A moment hierarchy for spins 1/2 on an elongated square gyrobicupola

All 24 sites have spin s = 1/2. H = Σ J Sᵢ·Sⱼ over 48 bonds:
J = 1 on the path 1–2–…–8, the path 9–10–…–16, 1–8, 1–9, 1–17, 2–10, 2–17, 3–11, 3–18, 4–12, 4–18, 5–13, 5–19, 6–14, 6–19, 7–15, 7–20, 8–16, 8–20, 9–16, 9–24, 10–21, 11–21, 12–22, 13–22, 14–23, 15–23, 16–24, 17–18, 17–20, 18–19, 19–20, 21–22, 21–24, 22–23, 23–24
It has 1.7×10⁷ states and 16 site symmetries. Enclose its ground-state energy E₀.

Bounds are rounded outwards (lower ones down, upper ones up). Gaps and percentages come from the printed bounds.

Luttinger–Tisza. As a matrix, J + diag(μ) ⪰ 0 for μ = 3 on {1…16} and 2.75 on {17…24}. Then H + ½Σ μSᵢ² is a sum of squares, and E₀ ≥ −½Σ μ s(s+1) = −½(16×3×0.75 + 8×2.75×0.75) ≥ −26.250. With s² instead, unentangled states have ⟨H⟩ ≥ −8.750.

Or split H into solvable pieces and their symmetry images, and add up the minima. S(A) sums the spins on the sites A:
  0.5 S₁·S(2,8,9,17) ≥ −0.5×(1/2)×(2 + 1) = −0.75 [16 images]
  0.5 S₁₇·S(1,2,18,20) ≥ −0.5×(1/2)×(2 + 1) = −0.75 [8 images]
Pairs in several pieces get their full J: 2×0.5 = 1 on 1–2, 1–8, 1–9, 1–17, 17–18 (and pairs equivalent by symmetry). So E₀ ≥ −16×0.75 − 8×0.75 = −18. Luttinger–Tisza's optimum would make 0.5 S₁·S(2,8,9,17) ≈ −1.12, below its minimum.

Singlets on 1–17, 2–10, 3–18, 4–12, 5–19, 6–14, 7–20, 8–16, 9–24, 11–21, 13–22, 15–23 give E₀ ≤ −12×0.75 = −9.

Matrix-product states of spin 0 keeping 10, 30, 100 and 300 multiplets (8 s) certify E₀ ≤ −13.493, −13.920, −14.044 and −14.045. From below, minimize ⟨H⟩ over moments that obey ⟨O†O⟩ ≥ 0 for O in a growing span of operators, and two commutator conditions that any ground state meets. Quadratics are Sᵢ·Sⱼ, Sᵢ×Sⱼ and the symmetric traceless tensors SᵢᵃSⱼᵇ. Gaps are relative to the best trial energy, −14.045:
  the identity and the 24 spins, which is Luttinger–Tisza with the best μ (24 moments, <0.1 s): E₀ ≥ −26.250, gap 87%
  + quadratics on the 48 bonds (248 moments, 0.2 s): E₀ ≥ −14.985, gap 6.7%
  + quadratics on 132 pairs within distance 2 (1248 moments, 3 s): E₀ ≥ −14.817, gap 5.5%
  + quadratics on all 276 pairs (2123 moments, 22 s): E₀ ≥ −14.546, gap 3.6%
  + ⟨[H, Sᵢ·Sⱼ×Sₖ]⟩ = 0 (2123 moments, 17 s): E₀ ≥ −14.514, gap 3.3%
  + ⟨[O†, [H, O]]⟩ ≥ 0 (2123 moments, 62 s): E₀ ≥ −14.409, gap 2.6%
So −0.6004 ≤ E₀/24 ≤ −0.5852. Entanglement gains at least −8.75 + 14.045 = 5.295, and the enclosure's width, 0.364, is 6.9% of that.

The quadratics gain 11.704 in reaching −14.546. That bound falls to −14.812 (2% of the gain lost) without Sᵢ·Sⱼ, falls to −14.733 (2% of the gain lost) without Sᵢ×Sⱼ and falls to −14.572 (under 1% of the gain lost) without the tensors.

Uncertified mean ⟨Sᵢ·Sⱼ⟩ in the last relaxation (trial state in brackets), for 104 of the 276 pairs:
  distance 1: −0.272 (−0.294) on 8 pairs like 1–2, −0.380 (−0.361) on 8 pairs like 1–8, −0.421 (−0.427) on 8 pairs like 1–9, −0.143 (−0.107) on 16 pairs like 1–17, −0.443 (−0.459) on 8 pairs like 17–18
  distance 2: 0.116 (0.124) on 16 pairs like 1–3, 0.189 (0.194) on 16 pairs like 1–10
  distance 3: −0.111 (−0.114) on 8 pairs like 1–4
  distance 4: 0.100 (0.100) on 8 pairs like 1–5
  distance 5: −0.096 (−0.099) on 8 pairs like 1–13
The pieces' gap of 28% arises as the trial state's unrounded correlations give 0.5 S₁·S(2,8,9,17) ≈ −0.59 against −0.75 and 0.5 S₁₇·S(1,2,18,20) ≈ −0.57 against −0.75.

With ⟨H⟩ at most the trial energy, quadratics and commutators certify that in any ground state ⟨Sᵢ·Sⱼ⟩, averaged over the 16 pairs like 1–17, is in [−0.242, −0.064], out of [−0.75, 0.25]. Likewise S(S+1) ≤ 2.8, so the total spin is at most 1.